Moment hierarchy for the spin-1/2 XXZ model on the triangle-decorated dice lattice, J = (1, 1, 1), Δ = 1.5

Spins 1/2 with Pauli matrices X, Y, Z sit on the infinite dice lattice with an extra site joined to both ends of every bond. Its 2D cell has nine sites (A, B1, B2, C1 to C6), and B1(1,0) is B1 shifted by (1,0) cells. Each cell's 18 bonds form three symmetry classes:
class 1, J₁ = 1: A–B1, A–B1(1,0), A–B1(0,1), A–B2, A–B2(−1,0), A–B2(0,−1) (original bonds, making a connected net)
class 2, J₂ = 1: B1–C1, B1–C3(0,−1), B1–C4, B2–C2, B2–C5, B2–C6(0,1) (making three-arm stars)
class 3, J₃ = 1: A–C1(1,0), A–C2, A–C3, A–C4, A–C5(−1,0), A–C6 (making six-arm stars)
H = Σ J (XᵢXⱼ + YᵢYⱼ + Δ ZᵢZⱼ) counts each bond once, with Δ = 1.5. Bound the ground-state energy per site, e.

Bounds and proved ranges are rounded outwards (lower ends down, upper ends up). Gaps and percentages come from the printed numbers.

Let t₁, t₂, t₃ be the means of ⟨XX + YY⟩ over each class and z₁, z₂, z₃ those of ⟨ZZ⟩ over each class. Then e = (2/3)t₁ + (2/3)t₂ + (2/3)t₃ + z₁ + z₂ + z₃. Averaged over spin rotations about z, a bond has ⟨XX⟩ = ⟨YY⟩ = t/2. Squares give a first bound. Products are symmetrized, so that anticommuting strings cancel, and a string outside H is bounded by ±1.
Call A site 0 and B1, B2, B1(1,0), B1(0,1), B2(−1,0), B2(0,−1), C2, C3, C4, C6, C1(1,0), C5(−1,0) sites 1 to 12, with T₁ = X₀X₁+X₀X₂+X₀X₃+X₀X₄+X₀X₅+X₀X₆+Y₀Y₁+Y₀Y₂+Y₀Y₃+Y₀Y₄+Y₀Y₅+Y₀Y₆, T₂ = X₀X₇+X₀X₈+X₀X₉+X₀X₁₀+X₀X₁₁+X₀X₁₂+Y₀Y₇+Y₀Y₈+Y₀Y₉+Y₀Y₁₀+Y₀Y₁₁+Y₀Y₁₂, T₃ = Z₀Z₁+Z₀Z₂+Z₀Z₃+Z₀Z₄+Z₀Z₅+Z₀Z₆ and T₄ = Z₀Z₇+Z₀Z₈+Z₀Z₉+Z₀Z₁₀+Z₀Z₁₁+Z₀Z₁₂. For V = 10.15 + T₁ + 0.04 T₃ + 0.79 T₄,
  0 ≤ V² = 103.0225 + 20.3 T₁ + 0.812 T₃ + 16.037 T₄ + T₁² + 0.08 T₁T₃ + 1.58 T₁T₄ + 0.0016 T₃² + 0.0632 T₃T₄ + 0.6241 T₄².
On average T₁ = 6t₁, T₃ = 6z₁, T₄ = 6z₃, T₁² ≤ 72 − 12z₁, T₁T₃ = −6t₁, T₁T₄ = 0, T₃² ≤ 36, T₃T₄ ≤ 30 + 6z₂ and T₄² ≤ 36, so 121.32 t₁ − 7.128 z₁ + 0.3792 z₂ + 96.222 z₃ ≥ −199.4437.
Call B1 site 0 and A, A(−1,0), A(0,−1), C1, C4, C3(0,−1) sites 1 to 6, with T₁ = X₀X₁+X₀X₂+X₀X₃+Y₀Y₁+Y₀Y₂+Y₀Y₃, T₂ = X₀X₄+X₀X₅+X₀X₆+Y₀Y₄+Y₀Y₅+Y₀Y₆, T₃ = Z₀Z₁+Z₀Z₂+Z₀Z₃ and T₄ = Z₀Z₄+Z₀Z₅+Z₀Z₆. For V = 6.25 + T₁ + 0.27 T₂ + 0.16 T₃ + 0.91 T₄,
  0 ≤ V² = 39.0625 + 12.5 T₁ + 3.375 T₂ + 2T₃ + 11.375 T₄ + T₁² + 0.54 T₁T₂ + 0.32 T₁T₃ + 1.82 T₁T₄ + 0.0729 T₂² + 0.0864 T₂T₃ + 0.4914 T₂T₄ + 0.0256 T₃² + 0.2912 T₃T₄ + 0.8281 T₄².
On average T₁ = 3t₁, T₂ = 3t₂, T₃ = 3z₁, T₄ = 3z₂, T₁² ≤ 18 − 6z₁, T₁T₂ ≤ 12 + 3t₃, T₁T₃ = −3t₁, T₁T₄ = 0, T₂² ≤ 18 − 6z₂, T₂T₃ = 0, T₂T₄ = −3t₂, T₃² ≤ 9, T₃T₄ ≤ 6 + 3z₃ and T₄² ≤ 9, so 36.54 t₁ + 8.6508 t₂ + 1.62 t₃ + 33.6876 z₂ + 0.8736 z₃ ≥ −74.2852.
Call C1 site 0 and B1, A(−1,0) sites 1 to 2, with T₁ = X₀X₁+Y₀Y₁, T₂ = X₀X₂+Y₀Y₂, T₃ = Z₀Z₁ and T₄ = Z₀Z₂. For V = 1.79 + 0.43 T₁ + 0.44 T₂ + T₃ + 0.97 T₄,
  0 ≤ V² = 3.2041 + 1.5394 T₁ + 1.5752 T₂ + 3.58 T₃ + 3.4726 T₄ + 0.1849 T₁² + 0.3784 T₁T₂ + 0.86 T₁T₃ + 0.8342 T₁T₄ + 0.1936 T₂² + 0.88 T₂T₃ + 0.8536 T₂T₄ + T₃² + 1.94 T₃T₄ + 0.9409 T₄².
On average T₁ = t₂, T₂ = t₃, T₃ = z₂, T₄ = z₃, T₁² = 2 − 2z₂, T₁T₂ = t₁, T₁T₃ = −t₂, T₁T₄ = 0, T₂² = 2 − 2z₃, T₂T₃ = 0, T₂T₄ = −t₃, T₃² = 1, T₃T₄ = z₁ and T₄² = 1, so 0.3784 t₁ + 0.6794 t₂ + 0.7216 t₃ + 1.94 z₁ + 3.2102 z₂ + 3.0854 z₃ ≥ −5.902.
At the same site, for V = −0.66 − 0.89 T₁ − 0.9 T₂ + 0.99 T₃ + T₄,
  0 ≤ V² = 0.4356 + 1.1748 T₁ + 1.188 T₂ − 1.3068 T₃ − 1.32 T₄ + 0.7921 T₁² + 1.602 T₁T₂ − 1.7622 T₁T₃ − 1.78 T₁T₄ + 0.81 T₂² − 1.782 T₂T₃ − 1.8 T₂T₄ + 0.9801 T₃² + 1.98 T₃T₄ + T₄².
On average T₁ = t₂, T₂ = t₃, T₃ = z₂, T₄ = z₃, T₁² = 2 − 2z₂, T₁T₂ = t₁, T₁T₃ = −t₂, T₁T₄ = 0, T₂² = 2 − 2z₃, T₂T₃ = 0, T₂T₄ = −t₃, T₃² = 1, T₃T₄ = z₁ and T₄² = 1, so 1.602 t₁ + 2.937 t₂ + 2.988 t₃ + 1.98 z₁ − 2.891 z₂ − 2.94 z₃ ≥ −5.6199.
Multiplying by 0.001652, 0.003144, 0.3924 and 0.1267 and adding gives e ≥ −3.59102 + R, with the remainder R = −0.0001 t₁ + 0.00076 t₂ − 0.00017 t₃ − 0.00035 z₁ + 0.00007 z₂ + 0.00009 z₃ (rounded away from zero). Since t₁ ≤ 2, t₂ ≥ −2, t₃ ≤ 2, z₁ ≤ 1, z₂ ≥ −1 and z₃ ≥ −1, R ≥ −0.00257. So e ≥ −3.5936.

Any state bounds e from above. These repeat a unit along the given cell vectors, perhaps with commuting or disjoint gates on top, so that interval arithmetic can evaluate them on the infinite lattice.
optimized unit | repeated by | e ≤
nine unentangled spins | (1,0) (0,1) | −1.2666
nine spins with 18 commuting gates exp(−iθSᶻSᶻ), one a bond, in local axes | (1,0) (0,1) | −1.7604
one 16-site and one 11-site cluster | (1,0) (1,−3) | −1.7786
one 16-site and one 11-site cluster joined by five 4-site and one 3-site gate | (1,0) (1,−3) | −1.8947

The matrix ⟨P†Q⟩ over any list of operators is positive semidefinite in every state. A ground state averaged over symmetries keeps its energy, so entries can be equated under translations and 12 point operations, and many vanish or coincide by spin symmetries and time reversal. Optimizing over the remaining entries, or moments, is a semidefinite program, whose dual certificate is verified in interval arithmetic. Lists are centred on A, B1 and C1, with 1 included, and reach is the sum of an operator's sites' distances from the centre, in bonds. For example, with A, B1, C2, B2 as sites 0 to 3, the matrix's real part includes
P \ Q | X₀ | X₁ | X₂ | iZ₀Y₂ | iZ₀Y₃
X₀ | 1 | (1/2)t₁ | (1/2)t₃ | (1/2)t₃ | (1/2)t₁
X₁ | (1/2)t₁ | 1 | ⟨X₁X₂⟩ | 0 | 0
X₂ | (1/2)t₃ | ⟨X₁X₂⟩ | 1 | −z₃ | 0
iZ₀Y₂ | (1/2)t₃ | 0 | −z₃ | 1 | (1/2)t₂
iZ₀Y₃ | (1/2)t₁ | 0 | 0 | (1/2)t₂ | 1

rung | operators added (how many at each centre) | moments | e ≥ | relative gap to −1.8947 | seconds
1 | X, Y, Z to reach 1 (39+21+9); H's own bond strings to reach 1 (36+18+6) | 30 | −2.2931 | 21% | <0.1
2 | X, Y, Z to reach 3 (219+192+138); H's own bond strings to reach 4 (162+162+78) | 846 | −2.2740 | 20% | 1
3 | other Pauli strings on bonds to reach 3 (252+234+102) | 1348 | −2.1926 | 16% | 3
4 | X, Y, Z to reach 5 (561+525+435); H's own bond strings to reach 6 (378+351+240); other Pauli strings on bonds to reach 6 (756+702+480) | 4174 | −2.1923 | 16% | 72
Here and below, a list inherits the bound of any list that it contains, where that is higher than its own solve gave.

Starting from rung 3's −2.1926, each group of operators is either dropped or extended by one shell, and the extensions' gains were used to choose rung 4:
operators | e ≥ if dropped | next reach (how many) | moments | e ≥ if extended
X, Y, Z | −2.2740 | 4 (345+363+267) | 1516 | −2.1924
H's own bond strings | −2.1970 | 5 (306+288+186) | 2007 | −2.1926
other Pauli strings on bonds | −2.2740 | 4 (324+324+156) | 1587 | −2.1925

Rung 4 raises the −3.5936 worked out above to −2.1923, with a separate certificate that isn't printed. So −2.1923 ≤ e ≤ −1.8947, which is 0.6281 to 0.9257 below the unentangled state's −1.2666. Minimizing and maximizing a mean under rung 3 and e ≤ −1.8947 bounds it too.
symmetry-averaged mean | rung 4, uncertified | best trial state | proved range
t₁ | −0.151 | 0.024 | −0.834 to 0.592
t₂ | −0.917 | −1.105 | −1.263 to −0.038
t₃ | −0.721 | −0.394 | not run
z₁ | −0.095 | 0.111 | not run
z₂ | −0.497 | −0.428 | not run
z₃ | −0.408 | −0.594 | −0.803 to 0.252
XX on A–C1 (2 steps) | −0.073 | not run | −0.494 to 0.450
XX on A–A(1,0) (2 steps) | 0.091 | not run | −0.382 to 0.720
XX on A–C3(1,0) (3 steps) | −0.141 | not run | −0.623 to 0.571
XX on A–B1(1,1) (3 steps) | 0.006 | not run | not run
XX on A–C1(−1,1) (4 steps) | −0.136 | not run | not run

At other values of Δ, rung 3 and a state with commuting gates, its repeating unit and angles chosen afresh for each row, give these bounds, beside some of the rung's uncertified means:
Δ | e ≥ | e ≤ | relative gap | z₁ | z₂ | z₃ | XX on A–C1
0 | −1.2863 | −1.0630 | 21% | −0.07 | −0.45 | −0.35 | −0.07
0.5 | −1.5726 | −1.2963 | 21% | −0.07 | −0.45 | −0.34 | −0.08
1 | −1.8650 | −1.4776 | 26% | −0.08 | −0.47 | −0.38 | −0.07
2 | −2.5260 | −2.0550 | 23% | −0.10 | −0.50 | −0.41 | −0.07
2.5 | −2.8593 | −2.3573 | 21% | −0.10 | −0.50 | −0.41 | −0.07
3.5 | −3.5260 | −2.9763 | 18% | −0.10 | −0.50 | −0.41 | −0.07